16 spin-polarized electrons on Haldane's sphere at 2l = 25 with Coulomb repulsion in the n = 1 level

N = 16 spin-polarized electrons share the 26 orbitals of one Landau level on a sphere, a finite shell with l = 25/2. That is one flux quantum above the value 2l = (3/2) N of the conjugate Laughlin ν = 2/3 state. With n_m the number of pairs of angular momentum 2l − m (m odd), and Haldane's pseudopotentials V_m as coefficients,
H = 0.4621 n₁ + 0.3614 n₃ + 0.2716 n₅ + 0.2314 n₇ + 0.2075 n₉ + 0.1916 n₁₁ + 0.1804 n₁₃ + 0.1723 n₁₅ + 0.1663 n₁₇ + 0.1621 n₁₉ + 0.1591 n₂₁ + 0.1573 n₂₃ + 0.1566 n₂₅.
These are the rounded values for 1/r (in units of e²/εℓ) in the n = 1 Landau level, with r the chord in magnetic lengths ℓ and radius √(23/2). There is no neutralizing background. Bound the ground-state energy E.

Bounds are rounded outwards (lower ones down, upper ones up), and the certificate's constant down. Gaps come from the printed numbers.

The 13 numbers n_m ≥ 0 sum to 120. Spread evenly over the pair states they give 31.918, the mean energy of all 5,311,735 states. The occupations 00111111110000001111111100 of the L_z orbitals give E ≤ 31.172. An unrestricted determinant (0.3 s) gives E ≤ 31.129. The best vector in 109,583 occupation states (34 s) gives E ≤ 30.989. Gaps to the best upper bound are given as shares of the 0.929 gained below that mean.

Minimizing ⟨H⟩ over mean n_m, under conditions that every state obeys, bounds E from below. The rank-k density multipole has the square G_k = 16 + 2 Σ R_k(m) n_m ≥ 0, where the 6j symbol in R_k(m) = 26(−1)^m{25/2 25/2 25−m; 25/2 25/2 k} makes it a polynomial in x = (25 − m)(26 − m)/337.5 − 1: R₁ = x, R₂ = (675 x² + 2 x − 225)/448. The ten holes form h_m = n_m − (3/13) w_m ≥ 0 pairs in a channel of w_m states, so n₁ ≥ 147/13, n₃ ≥ 135/13, n₅ ≥ 123/13 and so on.
With G₁ alone, the minimum 26.661 has n₇ = 516/7 and n₉ = 324/7, where R₁ ≈ 0.013, −0.194 and G₁ = 0. Dually, with rounded multipliers, every V_m ≥ 0.2298 + 0.1152 R₁, and Σ R_k n_m ≥ −8, so E ≥ 120·0.2298 − 8·0.1152 ≥ 26.654.
With G₁ and G₂ alone, the minimum 29.088 has n₅ ≈ 87.69, n₇ ≈ 2.83 and n₂₅ = 560/19, where R₂ ≈ −0.411, −0.502, 1.000 and G₁ = G₂ = 0. Dually, again with rounded multipliers, every V_m ≥ 0.2561 + 0.1530 R₁ + 0.0534 R₂, so E ≥ 120·0.2561 − 8·0.2064 ≥ 29.080.
With G₁, …, G₃ alone, the minimum 30.476 has n₁ ≈ 14.28, n₅ ≈ 57.26, n₁₅ ≈ 44.61 and n₁₇ ≈ 3.85, where R₃ ≈ 0.025, −0.340, 0.252, −0.031 and G₁ = G₂ = G₃ = 0.
With G₁, …, G₄ alone, the minimum 30.525 has n₁ = 332/21, n₅ ≈ 46.04, n₇ ≈ 12.63, n₁₅ ≈ 42.16 and n₂₃ ≈ 3.36, where R₄ ≈ −0.277, 0.152, 0.379, −0.431, 0.827 and G₁ = G₂ = G₃ = G₄ = 0.
Each row gives the bound, and the multipole that its minimum violates most, both from unrounded n_m.
conditions | E ≥ | gap | worst multipole | time
G_k, k ≤ 1 | 26.661 | 466% | G₂ = −99 | <1 ms
G_k, k ≤ 2 | 29.088 | 205% | G₃ = −103 | 1 ms
G_k, k ≤ 3 | 30.476 | 55% | G₇ = −47 | 2 ms
G_k, k ≤ 4 | 30.525 | 50% | G₇ = −48 | 2 ms
G_k, k ≤ 5 | 30.525 | 50% | G₇ = −48 | 2 ms
G_k, k ≤ 6 | 30.525 | 50% | G₇ = −48 | 3 ms
G_k, k ≤ 8 | 30.681 | 33% | G₁₃ = −25 | 4 ms
G_k, k ≤ 10 | 30.718 | 29% | G₁₉ = −14 | 5 ms
G_k, k ≤ 12 | 30.719 | 29% | G₁₉ = −14 | 7 ms
G_k, k ≤ 16 | 30.729 | 28% | G₁₉ = −12 | 10 ms
G_k, k ≤ 20 | 30.736 | 27% | all ≥ 0 | 10 ms
all G_k, holes | 30.778 | 23% | all ≥ 0 | 20 ms
Onsager's choice, subtracting the potential's own multipole expansion, gives 29.598 (gap 150%).

A rounded certificate for the full linear program subtracts
0.09472 G₁ + 0.04651 G₂ + 0.01463 G₃ + 0.00115 G₇ + 0.00017 G₁₃ + 0.00212 G₁₄ + 0.00218 G₁₅ + 0.01464 h₃ + 0.00122 h₁₁ + 0.00373 h₂₁ + 0.00567 h₂₃ + 0.00845 h₂₅
from H, leaving the constant −2.407246 and pair energies ≥ 0.276540. So E ≥ 120·0.276540 − 2.407246 ≥ 30.777. The best trial state's excess of 0.212 over that sits, by unrounded values, in G₃ (27%), h₃ (24%), G₂ (24%), G₁₄ (5%), G₁₅ (5%) and h₂₃ (4%), with the other 11% in smaller terms. The unrounded certificate, which isn't printed, proves the stronger 30.778.

For cubic O, O†O + OO† has no three-body part, so it constrains the n_m too. Its positivity for O = a†a†a† (T1: 33 blocks up to 4×4, 90 ms) gives 30.794 (gap 21%). Adding O = a†a†a (T2: 37 blocks up to 13×13, 0.1 s) gives 30.915 (gap 8.0%). In all, 30.915 ≤ E ≤ 30.989, with the lower bound from the run with T2, whose own certificate isn't printed.

The mean n_m for m ≤ 19 at each optimum, and the structure factor from all the unrounded n_m (uncertified):
m | x | spread evenly | linear program | + T1, T2 | best trial
1 | 0.78 | 18.09 | 14.29 | 15.19 | 15.12
3 | 0.50 | 16.62 | 10.38 | 12.39 | 13.90
5 | 0.24 | 15.14 | 28.74 | 20.25 | 18.52
7 | 0.01 | 13.66 | 12.16 | 16.06 | 15.20
9 | −0.19 | 12.18 | 11.78 | 13.06 | 13.28
11 | −0.38 | 10.71 | 6.69 | 10.19 | 10.90
13 | −0.54 | 9.23 | 5.89 | 7.95 | 8.63
15 | −0.67 | 7.75 | 11.40 | 6.74 | 6.98
17 | −0.79 | 6.28 | 9.20 | 6.00 | 5.78
19 | −0.88 | 4.80 | 6.00 | 5.11 | 4.78
G_k/16 for k = 1, …, 12, linear program: 0, 0, 0, 0.67, 1.79, 0.02, 0, 0.27, 0.40, 1.28, 1.16, 0.46.
+ T1, T2: 0.00, 0.04, 0.14, 1.16, 0.61, 0.35, 0.23, 0.38, 0.59, 0.74, 0.68, 0.53.
Best trial: 0.00, 0.07, 0.24, 0.99, 0.50, 0.51, 0.32, 0.43, 0.53, 0.65, 0.60, 0.49.

Adding ⟨H⟩ ≤ 30.989 and extremizing each quantity proves that every ground state has 12.12 ≤ ⟨n₁⟩ ≤ 16.69, 10.72 ≤ ⟨n₃⟩ ≤ 19.56, 4.12 ≤ ⟨G₄⟩ ≤ 23.59 and G₁ ≤ 0.781. As L(L + 1) = 168.75 G₁, its angular momentum is L ≤ 10, out of a possible 80.